How low can the lattice energy of rigid-ion SrCaF₄ be, over all crystal structures?

Ions are modelled as classical hard spheres with central point charges: Sr²⁺ of radius 1.2 Å, Ca²⁺ of radius 1 Å and F⁻ of radius 1.35 Å. Two ions that don't overlap have the energy Z_i Z_j/r, with r in Å, so the unit is e²/(4πε₀ Å), about 14.4 eV. The radii only define a model, which needn't reproduce a real compound. Bound E₀, the infimum of the Ewald energy per formula unit over all periodic arrangements with the composition SrCaF₄, at any density and with any cell.

Bounds are rounded outwards (lower ones down, upper ones up), and the separate crystals' energies up. Gaps come from the printed bounds, as does the final percentage saved, which is rounded up.

Onsager spreads each charge over its ion's surface. By Newton's theorem no pair energy changes, and the total with the self-energies Z²/(2R) is a nonnegative field energy. So E₀ ≥ −(4/1.2 + 4/1 + 4/1.35)/2 ≈ −(3.3333 + 4 + 2.963)/2 ≥ −5.15. Shells of like sign may overlap, since that only lowers their repulsion. So the cations' shells can grow by δ if the anions' shrink by δ. The best δ solves 4/(1.2 + δ)² + 4/(1 + δ)² = 4/(1.35 − δ)², and δ = 0.34 gives E₀ ≥ −(4/1.54 + 4/1.34 + 4/1.01)/2 ≈ −(2.5974 + 2.9851 + 3.9604)/2 ≥ −4.772.

The contact distances are Sr–Sr 2.4, Sr–Ca 2.2, Sr–F 2.55, Ca–Ca 2, Ca–F 2.35, F–F 2.7, and the radius ratios are 0.89 and 0.74. Each structure type (or its antitype) below has its free parameters tuned within a range and is shrunk until ions touch. Only the nearest shells are listed.
type | F around Sr | F around Ca | touching, to 0.5% | volume (Å³) | E, at most
zircon (c/a = 1.03) | 4 at 2.55, 4 at 2.89 | 4 at 2.35, 8 at 4.37 | Sr–F, Ca–F | 140 | −3.736
TlAlF₄ (c/a = 1.58) | 8 at 3.59, 8 at 4.39 | 6 at 2.35, 2 at 5.06 | Ca–F, F–F | 164 | −3.425
The first is I4₁/amd (origin choice 1) with a = 8.154 and c/a = 1.033, Sr at (0, 0, 0), Ca at (0, 0, 1/2), F at (0, 0.19, 0.29). Separate crystals, SrF₂ (fluorite type, −1.9759) + CaF₂ (fluorite type, −2.1441), give −4.120, which is lower.
The zircon type lies 1.036 above the better smearing bound. No shells overlap in it, so all of that is field energy.

More generally, replace each pair energy by a smooth h_ij(r) that is no larger beyond contact. If the matrix of Fourier transforms ĥ_ij(k) is positive semidefinite, the sum of h over all pairs and self-pairs is a sum of squares over k, so E₀ ≥ −[h_SrSr(0) + h_CaCa(0) + 4h_FF(0)]/2. A semidefinite program takes h_ij as a Gaussian-smoothed pair energy plus a polynomial in r² times a Gaussian, and interval arithmetic verifies it. Its dual is the relaxed optimum, a set of neighbour shells (uncertified, and counted only above 0.02 neighbours) that no crystal need have. Gaps are relative to the best lattice energy found.
method | F touching Sr | F touching Ca | h_SrSr(0), h_CaCa(0), h_FF(0) | lower bound | gap | seconds (per Gaussian width)
ionic radii | – | – | 3.333, 4.000, 0.741 | −5.15 | 25% | –
shifted radii | – | – | 2.5974, 2.9851, 0.9901 | −4.772 | 16% | –
degree 3 | 10.6 | 12.8 | 2.493, 2.848, 0.849 | −4.369 | 6.0% | 0.4
degree 7 | 10.1 | 11.3 | 2.243, 2.545, 0.942 | −4.278 | 3.8% | 0.5
degree 15 | 10.1 | 11.1 | 2.289, 2.608, 0.911 | −4.271 | 3.7% | 1.1
degree 23 | 10.1 | 11.1 | 2.2814, 2.5978, 0.9153 | −4.271 | 3.7% | 2.9
So −4.271 ≤ E₀ ≤ −4.120.

nearest shells | relaxed optimum | zircon type
Sr around Sr | 3.69 at 3.89, 5.06 at 5.43 | 4 at 4.59, 8 at 7.14
Ca around Sr | 7.54 at 3.66, 1.82 at 5.19 | 2 at 4.21, 4 at 4.59
F around Sr | 10.1 at 2.55, 24.4 at 4.69 | 4 at 2.55, 4 at 2.89
Ca around Ca | 5.67 at 3.43, 5.74 at 4.95 | 4 at 4.59, 8 at 7.14
F around Ca | 11.1 at 2.35, 27.4 at 4.46 | 4 at 2.35, 8 at 4.37
F around F | 9.25 at 2.70, 20.6 at 4.26 | 1 at 2.95, 1 at 3.10
Without the hard cores between like charges, the gap grows by less than a hundredth of itself.

So forming SrCaF₄ from the separate crystals above can save at most 3.7% of their lattice energy.